Weighted cluster bounds for the two-orbital Hubbard model on the square lattice at n = 3/2

Spin-½ electrons move on an infinite two-dimensional lattice. Each site i also has a second orbital, labelled i′. The bond vectors, in the lattice basis, are (1,0), (0,1). Each site has four bonds.

  H = Σ_bonds [−t T_ij − t′ T_i′j′] + Σ_sites [U d_i + U₂ d_i′ + U′ n_i n_i′],

with T_ij = Σ_σ (c†_iσ c_jσ + h.c.), n_i = n_i↑ + n_i↓ and d_i = n_i↑ n_i↓. Here t = 1, t′ = 1, U = 8, U₂ = 8 and U′ = 8. There are n = 3/2 electrons per site, and e is the ground-state energy per site. How well do clusters of 2 to 4 sites bound e from below?

Bounds are rounded outwards (lower ones down, upper ones up), and levels are rounded down unless marked “about”. Unless stated otherwise, gaps and percentages come from the printed numbers.

Single bonds. Sharing each site's terms equally among its bonds writes H as a sum of two-site operators h.
  2 per cell: h = −(T_12 + T_1′2′) + 2(d_1 + d_1′ + d_2 + d_2′) + 2(n_1 n_1′ + n_2 n_2′). With N = 0 to 8 electrons the lowest levels are 0, −1, 1 − √5 ≥ −1.2361, 3 − 2√3 ≥ −0.4642, 7 − √33 ≥ 1.2554, 9 − 2√3 ≥ 5.5358, 13 − √5 ≥ 10.7639, 17 and 24.
A bond holds N = 3 on average, and that level lies on the levels' lower convex hull, so e ≥ 2 × [−0.4642] = −0.9284.

Upper bounds come from trial states. Uncorrelated sites, filled at random so as to minimize just the on-site terms, have energy 4. A Hartree–Fock state in a quadrupled cell (local spins up to 0.32 per orbital, a net spin of 0.08 per site, orbital occupations that differ by up to 0.51 on equivalent sites) gives e ≤ 2.6514. Separate strips holding 4/5 of the bonds, in matrix-product states of bond dimension 120, give e ≤ 2.5402. A gap is the distance from a lower bound to 2.5402, relative to the energy 4 − 2.5402 = 1.4598 gained over the uncorrelated sites.

Anderson's clusters. Averaging a ground state over the lattice's symmetries keeps its energy and gives equivalent terms equal means. So if a cluster operator h has the same total coefficient, for each type of term, as one cell of H − μ Σ (n_i + n_i′), then e − 1.5μ = ⟨h⟩, which is at least the lowest level λ of h over all sectors of particle number and Sᶻ. Each bound has its own best μ, and a cluster's means refer to a mixture of the lowest states of h with the right density. The table gives the lower bound on e when each total is shared equally, and when the shares are optimized. Sites are named by position, so 10 is the site at (1,0).
row | sites | shape | bonds | largest sector | equal weights | optimized | gap | seconds
(a) | 00 01 10 | path | 2 | 400 | −0.1489 | −0.0548 | 178% | 0.3
(b) | 00 01 10 11 | 4-ring | 4 | 4900 | 0.9636 | 0.9636 | 108% | 2
(c) | 00 01 02 11 | star | 3 | 4900 | 0.4504 | 0.6765 | 128% | 10

Number the sites as listed, from 1. Row (a) has bonds 12 13. In its certificate, at μ = 7.36, h is the sum over rows of the coefficient times the average of the operators.
operators | equal share | mean at equal shares (uncertified) | optimized coefficient, rounded
d_i, total 8:
  d_1 | 1/3 | 0.13 | 4.72
  d_2, d_3 | 2/3 | 0.09 | 3.28
d_i′, total 8:
  d_1′ | 1/3 | 0.13 | 4.72
  d_2′, d_3′ | 2/3 | 0.09 | 3.28
n_i n_i′, total 8:
  n_1 n_1′ | 1/3 | 0.51 | 4.72
  n_2 n_2′, n_3 n_3′ | 2/3 | 0.34 | 3.28
n_i, total −7.36:
  n_1 | 1/3 | 0.81 | −4.16
  n_2, n_3 | 2/3 | 0.72 | −3.2
n_i′, total −7.36:
  n_1′ | 1/3 | 0.81 | −4.16
  n_2′, n_3′ | 2/3 | 0.72 | −3.2
The terms that leave no choice add −2(T_12 + T_13)/2 − 2(T_1′2′ + T_1′3′)/2.
With 0, 1, 2, … electrons the lowest levels are about 0.00, −4.79, −7.56, −9.68, −11.096, −11.094, −10.40, −8.92, −6.69, −2.76, 1.92, 8.27, 18.56. The proved minimum gives e ≥ −11.0961 + 7.36 × 1.5 = −0.0561. A separate certificate, not shown, has less rounded coefficients, and its own minimum over all particle numbers gives −0.0548. Equal weights let ⟨n_1 n_1′⟩ exceed ⟨n_2 n_2′⟩ by 0.17, and the optimum brings both to about 0.40.

Reweighting (a) gains 0.0941, or 3.5% of its gap at equal weights. By the unrounded bounds of separate runs, reweighting only n_i n_i′ gives 43% of that gain, only n_i with n_i′ gives 37% and only d_i with d_i′ gives 24%. Reweighting all but n_i n_i′ gives 39%, all but n_i with n_i′ gives 60% and all but d_i with d_i′ gives 44%.

The gap 2.5950 of (a) splits among the terms of H by the difference of their uncertified means:
term | coefficient per site | mean in the bound | in the best trial state | part of the gap
T_ij | −2 | 1.1990 | 0.4410 | 1.516
T_i′j′ | −2 | 1.1990 | 0.4206 | 1.557
d_i | 8 | 0.0988 | 0.0793 | −0.156
d_i′ | 8 | 0.0988 | 0.1149 | 0.129
n_i n_i′ | 8 | 0.3951 | 0.3387 | −0.451

Result: 0.9636 ≤ e ≤ 2.5402, a gap of 108%. The lower bound comes from row (b), by a separate certificate that is not shown. The best mean-field energy found, 2.6514, is too high by 0.1112 to 1.6878.